Ground-state bootstrap of coupled anharmonic modes

On the whole of ℝ², with ħ = 1, H = ½(p_x² + p_y²) + V and
  V = x⁴ + 0.5y² + 0.5y⁴ + 0.5x − x²y² + 0.1xy².
Bound the ground energy E₀ on both sides.

Bounds, including derived ones, are rounded outwards (lower ones down, upper ones up). Widths, growth factors and percentages come from the printed numbers, and keep two significant digits.

The ground state is invariant under y → −y. The partial derivatives of V are
  V_x = 4x³ − 2xy² + 0.1y² + 0.5
  V_y = −2x²y + 2y³ + 0.2xy + y
Stationarity, ⟨[H, O]⟩ = 0, gives
  O = xp_x: ⟨p_x²⟩ = 4⟨x⁴⟩ − 2⟨x²y²⟩ + 0.1⟨xy²⟩ + 0.5⟨x⟩
  O = yp_y: ⟨p_y²⟩ = −2⟨x²y²⟩ + 2⟨y⁴⟩ + 0.2⟨xy²⟩ + ⟨y²⟩
  O = p_x: 4⟨x³⟩ − 2⟨xy²⟩ + 0.1⟨y²⟩ + 0.5 = 0
So E₀ = ⟨ε⟩, with ε = 3x⁴ − 3x²y² + 1.5y⁴ + 0.25xy² + y² + 0.75x.

Every state has ⟨O†O⟩ ≥ 0, and the ground state also has ⟨O†[H, O]⟩ ≥ 0, as O cannot lower its energy. For O = ∂_x + W, with a polynomial W, these are ⟨P⟩ ≥ 0 and ⟨N⟩ ≥ 0, where
  P = xV_x + W² − W_x, N = ½V_xx − 2WV_x + 0.5|∇W|², and likewise in the other variables.

From below:
  O = ∂_x + 0.2 + 0.9x − 0.4x² + 0.3y²: P₁ = 4.16x⁴ − 2.24x²y² + 0.09y⁴ − 0.72x³ + 0.64xy² + 0.65x² + 0.12y² + 1.66x − 0.86
  O = ∂_y + y: P₂ = −2x²y² + 2y⁴ + 0.2xy² + 2y² − 1
  ε − 0.5P₁ − 0.5P₂ = 0.92x⁴ − 0.88x²y² + 0.455y⁴ + 0.36x³ − 0.17xy² − 0.325x² − 0.06y² − 0.08x + 0.93
This equals 0.82 + vᵀGv, where the positive pivots of G's Gaussian elimination show that it is a sum of squares:
  v = (y², x², x, 1), G = [0.455, −0.44, −0.085, −0.03; −0.44, 0.92, 0.18, −0.19; −0.085, 0.18, 0.055, −0.04; −0.03, −0.19, −0.04, 0.11], pivots ≈ 0.46, 0.49, 0.020, 0.011
Hence E₀ ≥ 0.82.

From above:
  O = ∂_x + 3x: N₃ = −24x⁴ + 12x²y² − 0.6xy² + 6x² − y² − 3x + 4.5
  O = ∂_y + 2.3y: N₄ = 9.2x²y² − 9.2y⁴ − 0.92xy² − x² − 1.6y² + 0.1x + 3.145
  −ε − 0.2N₃ − 0.3N₄ + 0.1V_x = 1.8x⁴ − 2.16x²y² + 1.26y⁴ + 0.4x³ − 0.054xy² − 0.9x² − 0.31y² − 0.18x − 1.7935
This equals −2.3 + vᵀGv:
  v = (y², x², x, 1), G = [1.26, −1.08, −0.027, −0.155; −1.08, 1.8, 0.2, −0.5; −0.027, 0.2, 0.1, −0.09; −0.155, −0.5, −0.09, 0.5065], pivots ≈ 1.3, 0.87, 0.064, 0.010
Hence E₀ ≤ 2.3.

Give weight 1 to x and y and weight 2 to each momentum. Both conditions, for all O up to a total weight, and stationarity, for products of two such O, form a semidefinite program in the moments. Its least and greatest ⟨H⟩ bound E₀, and its duals are checked exactly. The width between the bounds is relative to the zero-point energy, E₀ − min V ≈ 1.39.

constraints | free moments | lower | upper | width | seconds
⟨V⟩ with position moments only | 8 | −0.1876 | none | — | 0.02
weight 2, without ⟨O†[H, O]⟩ ≥ 0 | 7 | 0.84 | none | — | 0.03
weight 2 (8 operators) | 10 | 0.84 | 2.18 | 0.96 | 0.05
weight 3 (16 operators) | 20 | 1.1980 | 1.253 | 0.040 | 0.08
weight 4 (30 operators) | 30 | 1.204449 | 1.2059 | 0.0010 | 0.2
weight 5 (50 operators) | 48 | 1.20451429 | 1.2045175 | 2.3×10⁻⁶ | 0.7
weight 6 (80 operators) | 65 | 1.20451460 | 1.20451463 | 2.2×10⁻⁸ | 2

Trial states give E₀ ≤ 1.2123 (Hartree product) and E₀ ≤ 1.20451461 (44 oscillator states a variable). The bootstrap's upper bound passes the first at weight 4.

With constraints left out at weight 4, each bound's distance from the opposite end of the best interval, [1.20451460, 1.20451461], grows by the factor in brackets:

restriction | lower | upper
momenta appear in no product | 1.190 (×220) | 2.15 (×680)
no product of two momenta | 1.20408 (×6.6) | 1.2063 (×1.3)
no O above weight 2 mixes variables | 1.1986 (×90) | 1.230 (×18)
⟨O†O⟩ only to weight 3 | 1.2007 (×58) | 1.224 (×14)
no O of weight 4 acts on x | 1.1994 (×78) | 1.239 (×25)

The same constraints bound other means. The further columns are uncertified.

mean of | certified at weight 4 | a loose optimum at weight 2, without ⟨O†[H, O]⟩ ≥ 0 | Hartree product state
x | [−0.2145, −0.2127] | −0.11 | −0.21
x² | [0.3482, 0.3498] | 0.49 | 0.34
y² | [0.3505, 0.3517] | 0.50 | 0.34
x²y² | [0.13845, 0.13942] | 0.25 | 0.12
x⁴ | [0.31466, 0.31545] | 0.27 | 0.30
p_x² | [0.8656, 0.8677] | 0.52 | 0.87

The covariance of x² and y² is in [0.0154, 0.0174], so they are correlated. The variance of x is at least 0.302, so the dipole sum rule makes its polarizability at least 4 × 0.302² ≥ 0.364. A Gaussian with variances 0.28 and 0.33, centred at (−0.19, 0), gives E₀ ≤ 1.2452, above the best upper bound by 2.9% of the zero-point energy.